The one-dimensional soft-Coulomb model of H₄²⁺

Two electrons on a continuous line repel by w(r) = 1/√(r² + 1), in atomic units. Fixed nuclei of charges 1, 1, 1 and 1 at x = −3.75, −1.25, 1.75 and 3.75 attract each with v(x) = −1/√((x + 3.75)² + 1) − 1/√((x + 1.25)² + 1) − 1/√((x − 1.75)² + 1) − 1/√((x − 3.75)² + 1). E is the lowest singlet, and E′ the second singlet. Nuclear repulsion is not included.

Bounds, including those on v and orbital energies, are rounded outwards (lower ones down, upper ones up). Gaps come from the printed numbers.

Cutting the line at ±11 with Neumann conditions can only lower E, and v ≥ −0.394 outside. With one or two electrons out there, their repulsion dropped and the rest bounded as below, the energy is at least −1.737 − 0.394 = −2.131 or −2 × 0.394 = −0.788. So a lower bound for |x| < 11 holds on the whole line, up to −2.131.

At the nuclei, v(−3.75) = −1 − 1/√7.25 − 1/√31.25 − 1/√57.25 = −1.682, v(−1.25) = −1/√7.25 − 1 − 1/√10 − 1/√26 = −1.884, v(1.75) = −1/√31.25 − 1/√10 − 1 − 1/√5 = −1.942 and v(3.75) = −1/√57.25 − 1/√26 − 1/√5 − 1 = −1.775. Inside the cuts, orbitals 1 to 3 have energies of at least −1.737, −1.593, −1.337. Dropping w gives E ≥ −2 × 1.737 = −3.474.

A preliminary trial state gives E ≤ −3.08. Bazley's inequality w ≥ P[P(w + c)⁻¹P]⁻¹P − c holds for any projection P and shift c > 0. If P keeps the orbital products with energy under the cutoff −3.08 + c, all others stay at or above −3.08, and a finite matrix gives the bound. For the orbitals (1,1) alone, ⟨w⟩ ≈ 0.558 would become 1/1.638 − 0.15 ≈ 0.461 at c = 0.15. The cutoff −2.93 keeps (1,1), (1,2), (1,3) and (2,2), where 1/(w + 0.15) ≈ [[1.638, −0.235, 0.299, −0.429], [−0.235, 1.606, −0.349, 0.282], [0.299, −0.349, 2.009, −0.439], [−0.429, 0.282, −0.439, 1.967]]. From unrounded entries and orbital energies, H becomes [[−2.960, 0.062, −0.061, 0.122], [0.062, −2.817, 0.092, −0.061], [−0.061, 0.092, −2.679, 0.095], [0.122, −0.061, 0.095, −2.771]], which gives −3.089. The final trial state's main configurations in the first eight orbitals have these uncertified weights.
orbitals | energy | in that matrix's lowest state | in the final trial state
(1,1) | −2 × 1.737 = −3.474 | 0.5655 | 0.5582
(2,2) | −2 × 1.593 = −3.186 | 0.2028 | 0.2051
(1,2) | −1.737 − 1.593 = −3.330 | 0.1409 | 0.1432
(1,3) | −1.737 − 1.337 = −3.074 | 0.0908 | 0.0918
(2,3) | −1.593 − 1.337 = −2.930 | left out | 0.0013
all others | – | under 0.0005 | 0.0004

Rayleigh–Ritz with walls at ±11 gives upper bounds, and gaps are relative to w's effect, 0.386.
c | cutoff | Neumann states | lower | upper | gap | time
0.15 | −2.93 | 4 | −3.0888 | −3.0871 | 0.44% | 40 ms
0.7 | −2.38 | 11 | −3.08843 | −3.08824 | 0.049% | 40 ms
1.5 | −1.58 | 33 | −3.088373 | −3.088325 | 0.012% | 30 ms
3 | −0.08 | 94 | −3.088359 | −3.088347 | 0.0031% | 50 ms
So −3.088359 ≤ E ≤ −3.088347. Removing one electron leaves H₄³⁺ in [−1.73639, −1.73638], costing 1.351957 to 1.351979.

The same method encloses the other state.
state | bound without w (inside the cuts) | main orbitals and weight | lower | upper | minus E
second singlet | −3.330 | (1,2), 44% | −2.8444741 | −2.8444720 | [0.2438729, 0.2438870]

Moving the four nuclei gives:
spacings | nuclear repulsion | that plus E | E′ − E
1.5, 2, 1 | 2.5169 | [−1.30087, −1.30086] | [0.37320, 0.37323]
2, 2.5, 1.5 | 1.9972 | [−1.40702, −1.40701] | [0.28962, 0.28964]
2.5, 3, 2 | 1.6419973 | [−1.446362, −1.446349] | [0.2438729, 0.2438870]
3, 3.5, 2.5 | 1.3892 | [−1.44614, −1.44613] | [0.20520, 0.20522]
4, 4.5, 3.5 | 1.0581 | [−1.39964, −1.39963] | [0.12881, 0.12883]
So along this path the total has a local minimum between (2, 2.5, 1.5) and (3, 3.5, 2.5).